Frustrating spins 1/2 on a triangulated polyhedron with 8 vertices

All 8 sites have spin s = 1/2. H = Σ J Sᵢ·Sⱼ over 18 bonds:
J = 1 on 1–2, 2–3, 2–5, 2–7, 4–6, 5–6, 6–7, 6–8
J = x on 1–5, 1–7, 3–4, 3–5, 3–7, 4–5, 4–7, 5–7, 5–8, 7–8
As x rises from 0, bound the first point x* at which the ground state's total spin changes.

Bounds are rounded outwards (lower ones down, upper ones up), and the intercepts and slopes of the states' lines are rounded up. Percentages come from the printed bounds.

Write H = A + xB. For x ≤ 0, Lieb–Mattis applies to the sublattices {1,3,4,5,7,8} and {2,6}, of spins 6×1/2 = 3 and 2×1/2 = 1, so S = 2. Let E be the lowest energy with S = 2, and F that of the other 4 sectors. Certified diagonalization (<0.1 s) gives, at x = 0:
S | multiplets | energy ≥ | slope ⟨B⟩ ≤
0 | 14 | −2.351 | −0.594
1 | 28 | −2.689 | 0.795
2 | 20 | −2.957 | 2.330
3 | 7 | −0.781 | 2.334
4 | 1 | 1.999 | 2.501

Split B into solvable pieces, with S(…) summing spins:
  0.5 S(5,7)·S(1,3,4,8) ≥ −0.5×1×(2 + 1) = −1.5
  0.25 S(1,5,7)² ≥ 0.25×(1/2)×(3/2) = 0.1875; likewise S(5,7,8)²
  0.25 S(3,4,5)² ≥ 0.25×(1/2)×(3/2) = 0.1875; likewise S(3,4,7)²
Pairs in several pieces get their full J: 2×0.5 = 1 on 1–5, 3–4, 3–5, 5–7 (and pairs equivalent by symmetry). Subtract the squares' s(s+1) terms, 3×0.75 = 2.25. So B ≥ −1.5 + 2×0.1875 + 2×0.1875 − 2.25 = −3. By Weyl, F ≥ −2.689 − 3x while E's state at x = 0 gives E ≤ −2.956 + 2.33x, so x* ≥ 0.267/5.33 ≥ 0.0500.

E and F are concave, so they lie above their chords and below their states' lines ⟨A⟩ + x⟨B⟩. The spin holds while one of E's lines is under F's chords, and has changed once one of F's lines is under E's chords. A coarse scan first finds the spin changed at x = 0.5, so start there.
x = 0.5: E ≥ −1.876 with line −2.646 + 1.543x, and F ≥ −2.832 (S = 0) with line −2.135 − 1.391x.
  −2.956 + 2.33x minus F's chord is −0.267 at 0 and 1.041 at 0.5, so x* ≥ 0.5×0.267/1.308 ≥ 0.102.
  S = 1's line from x = 0, −2.688 + 0.795x, minus E's chord is 0.269 at 0 and −0.4145 at 0.5, so x* ≤ 0.5×0.269/0.6835 ≤ 0.197.
x = 0.15: E ≥ −2.611 with line −2.952 + 2.282x, and F ≥ −2.589 (S = 1) with line −2.671 + 0.553x.
  [0, 0.15] is safe: at worst, at 0.15, −2.609 < −2.589.
  −2.952 + 2.282x minus F's chord is −0.0207 at 0.15 and 1.021 at 0.5, so x* ≥ 0.15 + 0.35×0.0207/1.0417 ≥ 0.1569.
  −2.671 + 0.553x minus E's chord is 0.02295 at 0.15 and −0.5185 at 0.5, so x* ≤ 0.15 + 0.35×0.02295/0.54145 ≤ 0.1649.
x = 0.17: E ≥ −2.5649 with line −2.9512 + 2.2732x, and F ≥ −2.5777 (S = 1) with line −2.667 + 0.5259x.
  −2.9512 + 2.2732x minus F's chord is −0.02122 at 0.15 and 0.012944 at 0.17, so x* ≥ 0.15 + 0.02×0.02122/0.034164 ≥ 0.1624.
  −2.667 + 0.5259x minus E's chord is 0.022885 at 0.15 and −0.012697 at 0.17, so x* ≤ 0.15 + 0.02×0.022885/0.035582 ≤ 0.1629.

So 0.1624 ≤ x* ≤ 0.1629. The width is 0.31% of the lower end, and Weyl's bound reached 31% of that end. To first order in x, S = 1 would cross at (−2.689 + 2.957)/(2.33 − 0.795) ≈ 0.175. Classical spins start to cant near 0.152. Further diagonalization finds a ground state with S = 1 at x = 0.164; S = 0 at x = 0.5, 1, 1.5, 2, 3, 5 and 10.